Lowest level of a polyomino of 18 squares with free, attractive and hard walls

· · A B · ·
C D E F G ·
H I J K L ·
M · N · O P
Q · · · R ·

In the union of these 18 unit squares, a particle has the energy ∫|∇ψ|² + ∮αψ², so that ∂ψ/∂n + αψ = 0 on the boundary. Here α = ∞ (hard, ψ = 0) along the right of R and the bottom of R; α = −1.5 along the top of CD, the left of OR and the bottom of P; and α = 0 (free, or Neumann) on every other wall. Bound the lowest eigenvalue λ, in the continuum, and decide its sign. Then bound the probabilities of some well-occupied squares.

Bounds, including those on probabilities, are rounded outwards (lower ones down, upper ones up). Gaps and the probabilities' ranges come from the printed numbers.

Along a straight run of squares, the energy per unit probability is at least the lowest level of an interval with the same length and end coefficients.

direction | runs | length | α at the ends | level ≥
along x | AB | 2 | 0, 0 | 0
along x | CDEFG, HIJKL | 5 | 0, 0 | 0
along x | M, N, Q | 1 | 0, 0 | 0
along x | OP | 2 | −1.5, 0 | −2.272
along x | R | 1 | −1.5, ∞ | −1.659
along y | AEJN | 4 | 0, 0 | 0
along y | BFK | 3 | 0, 0 | 0
along y | CHMQ | 4 | −1.5, 0 | −2.251
along y | DI | 2 | −1.5, 0 | −2.272
along y | GLOR | 4 | 0, ∞ | 0.154
along y | P | 1 | −1.5, 0 | −2.631

No square's two runs are cheaper than P's, so slicing gives λ ≥ −4.903.

From above, try a piecewise bilinear ψ with these corner values:

 ·  ·  1  1  0  ·  ·
20 16  4  1  0  0  ·
 4  3  2  1  0  0  ·
 1  1  1  0  0  0  0
 0  0  0  0  0  0  0
 0  0  ·  ·  0  0  ·

Summed over A to R, ∫|∇ψ|² = (36 + 6 + 1308 + 712 + 34 + 6 + 0 + 40 + 16 + 12 + 4 + 0 + 6 + 4 + 0 + 0 + 0 + 0)/6 = 364 and ∫ψ² = (126 + 12 + 4812 + 1732 + 160 + 12 + 0 + 202 + 118 + 42 + 4 + 0 + 12 + 4 + 0 + 0 + 0 + 0)/36 = 201. The integral of ψ² is 1312/3 where α = −1.5. So λ ≤ −292/201 ≤ −1.452.

Hersch's method gives each shared edge its own number p, and adds p∫ψ² over that edge to the energy on one side and −p∫ψ² on the other, which changes nothing in total. Each square then separates into intervals with these Robin coefficients at their ends (α at walls), and λ is at least the lowest square's level. The table gives each interval's two coefficients and its ground state, with rounded constants and coordinates measured within the square, and adds up the exact levels, each rounded down.

square | x ends: ground state | y ends: ground state | level ≥
A | (0, 1.23): cos(0.926x) | (−1.53, 0): cosh(1.65(1−y)) | 0.856 − 2.716 = −1.860
B | (−1.23, 0): cosh(1.39(1−x)) | (0.08, 0): cos(0.279(1−y)) | −1.938 + 0.077 = −1.861
C | (0, 0.45): cos(0.624x) | (1.45, −1.5): cosh(1.50y + 2.0) | 0.389 − 2.258 = −1.869
D | (−0.45, 2): sin(0.651(1−x) + 0.31) | (1.29, −1.5): cosh(1.51y + 1.3) | 0.424 − 2.285 = −1.861
E | (−2, 1.35): cosh(2.01(1−x) + 0.81) | (1.19, 1.53): cos(1.48y − 0.68) | −4.057 + 2.189 = −1.868
F | (−1.35, 1.17): cosh(1.36(1−x) + 1.3) | (0.08, −0.08): exp(0.08y) | −1.860 − 0.007 = −1.867
G | (−1.17, 0): cosh(1.34(1−x)) | (−0.06, 0): cosh(0.247(1−y)) | −1.801 − 0.062 = −1.863
H | (0, 0.3): cos(0.522x) | (1.35, −1.45): cosh(1.46y + 1.6) | 0.272 − 2.120 = −1.848
I | (−0.3, 0.79): sin(0.466(1−x) + 0.53) | (0, −1.29): cosh(1.44y) | 0.217 − 2.082 = −1.865
J | (−0.79, 1.29): sinh(0.668(1−x) + 0.57) | (1.2, −1.19): sinh(1.19y + 2.7) | −0.447 − 1.414 = −1.861
K | (−1.29, 0.83): cosh(1.33(1−x) + 0.73) | (0, −0.08): cosh(0.287y) | −1.776 − 0.083 = −1.859
L | (−0.83, 0): cosh(1.06(1−x)) | (−0.63, 0.06): cosh(0.862(1−y) + 0.070) | −1.119 − 0.743 = −1.862
M | (0, 0): 1 | (1.2, −1.35): cosh(1.36y + 1.4) | −1.853
N | (0, 0): 1 | (0, −1.2): cosh(1.37y) | −1.869
O | (−1.5, −1.04): cosh(1.82(1−x) − 0.65) | (1.06, 0.63): cos(1.20y − 0.72) | −3.312 + 1.449 = −1.863
P | (1.04, 0): cos(0.873(1−x)) | (−1.5, 0): cosh(1.62(1−y)) | 0.761 − 2.631 = −1.870
Q | (0, 0): 1 | (0, −1.2): cosh(1.37y) | −1.869
R | (−1.5, ∞): sinh(1.29(1−x)) | (∞, −1.06): sinh(0.427y) | −1.659 − 0.183 = −1.842

Hence λ ≥ −1.870, set by P. Subdividing tightens this. Each row below uses the optimal p on its grid for the lower bound, and Rayleigh–Ritz with piecewise biquadratic functions for the upper one. The best trial state's kinetic energy is 2.48. Graded parts grow as 1:3:5:… from both ends.

parts per side | numbers p | functions | lower | upper | gap/kinetic energy | time
1 | 22 | 96 | −1.866 | −1.804 | 2.5% | 6 ms
2 equal | 116 | 336 | −1.848 | −1.824 | 0.97% | 10 ms
4 graded | 520 | 1248 | −1.8355 | −1.8291 | 0.26% | 40 ms
8 graded | 2192 | 4800 | −1.8318 | −1.8301 | 0.069% | 0.1 s
16 graded | 8992 | 18816 | −1.83067 | −1.83024 | 0.017% | 1.0 s

The attraction pulls λ below zero, which the bilinear trial state is the first to prove.

Add a potential ±v where the ground state has probability P. As a trial state it gives λ(±v) ≤ λ ± vP, so with λ ≤ −1.83024, Hersch's lower bounds on λ(+v) and λ(−v) confine P.

place | v | λ(+v) ≥ | λ(−v) ≥ | proved range of P | best trial state
C | 0.1 | −1.76443 | −1.89860 | 65.8% to 68.4% | 67.1%
D | 0.1 | −1.80635 | −1.85628 | 23.8% to 26.1% | 24.9%
H | 0.5 | −1.81409 | −1.85023 | 3.2% to 4.0% | 3.6%